A ladder of bounds on the lowest ¹A′, ³A′ and ³A″ levels of LiHeH⁴⁺ (isosceles triangle with apex angle 120°, R = 1.25 bohr)

Two electrons move in the continuum around fixed nuclei: He and H are each a distance R from Li, at an angle of 120°, where R = 1.25. In atomic units Ĥ = h₁ + h₂ + 1/r₁₂, with h = −∇²/2 − 2/r_He − 3/r_Li − 1/r_H. Energies omit the nuclear repulsion, 3/1.25 + 6/1.25 + 2/2.165 ≈ 8.124. The point group is Cs, with He at (0.95, 0, 0), Li at (−0.27, −0.24, 0) and H at (−1.09, 0.71, 0). In each of the sectors ¹A′ (totally symmetric), ³A′ and ³A″ (transforming like z), the levels are E₀ ≤ E₁ ≤ …, with each multiplet counted once. Enclose E₀.

Bounds are rounded outwards (lower ones and ρ down, upper ones up). Percentage gaps come from the printed numbers.

The simplest bound unites the centres. With the hydrogen-like g_A = −∇²/2 − 6/r_A, h = (1/3)g_He + (1/2)g_Li + (1/6)g_H, so dropping the repulsion and filling each g's shells gives at least −36 for singlets (1s²) and −22.5 for triplets (1s 2s). The states of h below −1.35 are counted by the eigenvalues above 1 of its Birman–Schwinger kernel. Expanding that in 1518 Sturmians, with a bound on the rest, shows that eigenvalue number 15 is at most 0.966, so there are only 14: 10×a′ + 4×a″. Gaussian orbitals |i⟩ approximate those, and 8×a′ + 3×a″ more allow for correlation. Bounds on their residuals prove h ≥ Σ eᵢ|i⟩⟨i| − 1.35(1 − P), where P projects on all 25. These are the main ones used below, with their radius about the centre of charge, their mean inverse distance from each kind of centre (which shows where they sit) and their e:

orbital | √⟨r²⟩ | ⟨1/r_He⟩ | ⟨1/r_Li⟩ | ⟨1/r_H⟩ | e
1a′ | 0.660 | 0.88 | 2.92 | 0.79 | −6.958
2a′ | 1.13 | 2.10 | 1.03 | 0.53 | −4.549
3a′ | 1.37 | 0.61 | 0.99 | 1.28 | −3.356
1a″ | 1.36 | 0.73 | 0.94 | 0.62 | −3.005
4a′ | 1.7 | 0.62 | 0.92 | 0.68 | −2.735
5a′ | 1.8 | 0.80 | 0.73 | 0.61 | −2.201
2a″ | 2.0 | 0.64 | 0.60 | 0.54 | −1.927
3a″ | 2.2 | 0.49 | 0.55 | 0.49 | −1.739
4a″ | 2.9 | 0.42 | 0.49 | 0.39 | −1.540

¹A′ has 18·19/2 (a′⊗a′) + 7·8/2 (a″⊗a″) = 199 configurations. ³A′ has 18·17/2 (a′⊗a′) + 7·6/2 (a″⊗a″) = 174 configurations. ³A″ has 18·7 (a′⊗a″) = 126 configurations. Without repulsion a configuration has its bare energy, the sum of its e. A state with an electron outside P is only known to lie above −6.958 − 1.35 = −8.308, a ceiling on every bound from these orbitals. Bazley's projection restores part of the repulsion: by Cauchy–Schwarz, 1/r₁₂ is at least the operator that is (Q r₁₂ Q)⁻¹ on a set Q of configurations and 0 elsewhere, so that replacement lowers every level.

Alone in Q, a configuration is lifted by 1/⟨r₁₂⟩, which is less than its true ⟨1/r₁₂⟩, while the others stay at their bare energies. The lowest few are:

sector | configuration | bare | ⟨r₁₂⟩ | bare + 1/⟨r₁₂⟩ | ⟨1/r₁₂⟩
¹A′ | (1a′)² | −6.958 − 6.958 = −13.916 | 0.7537 | −12.59 | 1.82
¹A′ | 1a′ 2a′ | −6.958 − 4.549 = −11.507 | 1.228 | −10.69 | 1.09
¹A′ | 1a′ 3a′ | −6.958 − 3.356 = −10.314 | 1.333 | −9.56 | 0.998
¹A′ | 1a′ 4a′ | −6.958 − 2.735 = −9.693 | 1.523 | −9.04 | 0.902
³A′ | 1a′ 2a′ | −6.958 − 4.549 = −11.507 | 1.408 | −10.80 | 0.804
³A′ | 1a′ 3a′ | −6.958 − 3.356 = −10.314 | 1.455 | −9.63 | 0.801
³A′ | 1a′ 4a′ | −6.958 − 2.735 = −9.693 | 1.592 | −9.06 | 0.740
³A′ | 1a′ 5a′ | −6.958 − 2.201 = −9.159 | 1.776 | −8.60 | 0.663
³A″ | 1a′ 1a″ | −6.958 − 3.005 = −9.963 | 1.448 | −9.27 | 0.815
³A″ | 1a′ 2a″ | −6.958 − 1.927 = −8.885 | 1.997 | −8.38 | 0.585
³A″ | 1a′ 3a″ | −6.958 − 1.739 = −8.697 | 2.174 | −8.24 | 0.540
³A″ | 1a′ 4a″ | −6.958 − 1.540 = −8.498 | 2.741 | −8.13 | 0.457

With Q made of all configurations of the lowest orbitals (17 s in all), each sector's first two levels are bounded as follows:

orbitals | size of Q in ¹A′ | E₀ ≥ | E₁ ≥ | size of Q in ³A′ | E₀ ≥ | E₁ ≥ | size of Q in ³A″ | E₀ ≥ | E₁ ≥
1 | 1 | −12.590 | −11.507 | 0 | −11.507 | −10.314 | 0 | −9.963 | −8.885
2 | 3 | −12.559 | −10.639 | 1 | −10.797 | −10.314 | 0 | −9.963 | −8.885
3 | 6 | −12.541 | −10.638 | 3 | −10.795 | −9.693 | 0 | −9.963 | −8.885
4 | 7 | −12.537 | −10.637 | 3 | −10.795 | −9.693 | 3 | −9.271 | −8.885
6 | 16 | −12.511 | −10.630 | 10 | −10.786 | −9.617 | 5 | −9.265 | −8.885
9 | 31 | −12.505 | −10.600 | 22 | −10.770 | −9.615 | 14 | −9.261 | −8.697
14 | 65 | −12.492 | −10.599 | 51 | −10.768 | −9.596 | 40 | −9.239 | −8.379
19 | 120 | −12.478 | −10.574 | 101 | −10.756 | −9.590 | 70 | −9.236 | −8.354
25 | 199 | −12.381 | −10.519 | 174 | −10.733 | −9.559 | 126 | −9.203 | −8.351

For a normalized ψ of K symmetrized correlated Gaussians, λ = ⟨Ĥ⟩ is an upper bound and r = (Ĥ − λ)ψ is the residual. If λ < ρ ≤ E₁, then (Ĥ − E₀)(Ĥ − ρ) ≥ 0, which gives Temple's E₀ ≥ λ − ‖r‖²/(ρ − λ). Even with half its kinetic energy, h is certified to stay above −12.2. So with T the electrons' kinetic energy and any s > 0, Ĥ + c ≥ (T + s)/2 for c = 24.4 + s/2. Dividing the product by Ĥ + c discounts the residual's short wavelengths, and gives the weighted bound E₀ ≥ λ − μ(ρ + c)/(ρ − λ) for a certified μ ≥ 2⟨r|(T + s)⁻¹|r⟩. Both norms are rounded up far enough to cover the rounding of λ.

¹A′ has ρ = −10.519, s = 5 and c = 26.9:

K | λ | ‖r‖² | μ | Temple's bound | weighted bound | seconds
4 | −12.135 | 25.6 | 0.208 | −28.0 | −14.244 | 0.2
8 | −12.221 | 17.6 | 0.0774 | −22.6 | −12.966 | 0.4
16 | −12.250 | 8.64 | 0.0187 | −17.25 | −12.427 | 0.9
32 | −12.2577 | 5.28 | 0.00357 | −15.30 | −12.2914 | 2.1
64 | −12.25897 | 2.03 | 0.000443 | −13.43 | −12.26315 | 5.3
128 | −12.259132 | 0.695 | 4.63×10⁻⁵ | −12.659 | −12.259568 | 14
256 | −12.2591475 | 0.341 | 6.08×10⁻⁶ | −12.456 | −12.2592048 | 45

In the last row ρ − λ = 1.7401475, so the weighted bound subtracts 6.08×10⁻⁶·16.381/1.7401475 ≤ 0.0000573.

³A′ has ρ = −9.559, s = 5 and c = 26.9:

K | λ | ‖r‖² | μ | Temple's bound | weighted bound | seconds
4 | −10.588 | 22.4 | 0.204 | −32.4 | −14.026 | 0.1
8 | −10.675 | 14.8 | 0.0727 | −24.0 | −11.805 | 0.3
16 | −10.708 | 9.47 | 0.0213 | −18.95 | −11.030 | 0.7
32 | −10.7171 | 4.62 | 0.00399 | −14.71 | −10.7769 | 1.5
64 | −10.71864 | 2.22 | 0.000575 | −12.64 | −10.72724 | 3.8
128 | −10.718860 | 0.805 | 6.36×10⁻⁵ | −11.413 | −10.719811 | 12
256 | −10.718883 | 0.334 | 8.91×10⁻⁶ | −11.007 | −10.719017 | 43

In the last row ρ − λ = 1.159883, so the weighted bound subtracts 8.91×10⁻⁶·17.341/1.159883 ≤ 0.000134.

³A″ has ρ = −8.351, s = 5 and c = 26.9:

K | λ | ‖r‖² | μ | Temple's bound | weighted bound | seconds
4 | −9.097 | 15.6 | 0.119 | −30.1 | −12.056 | 0.3
8 | −9.159 | 10.6 | 0.0472 | −22.3 | −10.243 | 0.5
16 | −9.181 | 5.69 | 0.0118 | −16.04 | −9.445 | 1.4
32 | −9.1864 | 3.08 | 0.00256 | −12.88 | −9.2433 | 2.9
64 | −9.1874 | 1.36 | 0.000591 | −10.82 | −9.2006 | 7.7
128 | −9.18764 | 0.934 | 0.000132 | −10.31 | −9.19057 | 20
256 | −9.187682 | 0.334 | 3.02×10⁻⁵ | −9.587 | −9.188352 | 77

In the last row ρ − λ = 0.836682, so the weighted bound subtracts 3.02×10⁻⁵·18.549/0.836682 ≤ 0.000670.

Here are the lower bounds together. In brackets is each one's gap to the best upper bound, relative to the ionization energy (the ion's ground energy, from a separate trial function, less this level's upper bound: −6.955 + 12.259 = 5.304 for ¹A′, −6.955 + 10.718 = 3.763 for ³A′, −6.955 + 9.187 = 2.232 for ³A″).

method | ¹A′ | ³A′ | ³A″
united centres | −36 (448%) | −22.5 (313%) | −22.5 (596%)
bare | −13.916 (31%) | −11.507 (21%) | −9.963 (35%)
Bazley, one configuration | −12.590 (6.2%) | −10.797 (2.1%) | −9.273 (3.8%)
Bazley, 25 orbitals | −12.381 (2.3%) | −10.733 (0.38%) | −9.203 (0.69%)
Temple | −12.456 (3.7%) | −11.007 (7.7%) | −9.587 (18%)
weighted | −12.2592048 (0.0011%) | −10.719017 (0.0036%) | −9.188352 (0.030%)
E₀ ∈ | [−12.2592048, −12.2591475] | [−10.719017, −10.718883] | [−9.188352, −9.187682]

³A′ − ¹A′ is in [1.5401305, 1.5403218], and the first row whose bound on ³A′ proves that order is "bare". ³A″ − ¹A′ is in [3.0707955, 3.0715228], and the first row whose bound on ³A″ proves that order is "bare". Adding at least 8.123 for the centres puts ¹A′ above −4.137, at least 3.085 above separated ground-state Li⁺ + He²⁺ + H⁺ (at most −(3 − 5/16)² ≤ −7.222, by a screened 1s² trial function). Adding at least 8.123 for the centres puts ³A′ above −2.597, at least 3.903 above separated ground-state Li²⁺ + He⁺ + H⁺ (−9/2 − 2 = −6.5). The lowest triplet is ³A′, as the same methods give ³A″ ≥ −9.188352. The last trial functions have these means, which are not bounds (Σ runs over the electrons, and equivalent centres are averaged):

state | kinetic energy | r₁₂ | 1/r₁₂ | Σ1/r_He | Σ1/r_Li | Σ1/r_H
¹A′ | 7.093 | 0.909 | 1.483 | 1.924 | 5.143 | 1.557
³A′ | 7.391 | 1.47 | 0.765 | 2.960 | 3.879 | 1.318
³A″ | 5.713 | 1.62 | 0.728 | 1.588 | 3.693 | 1.372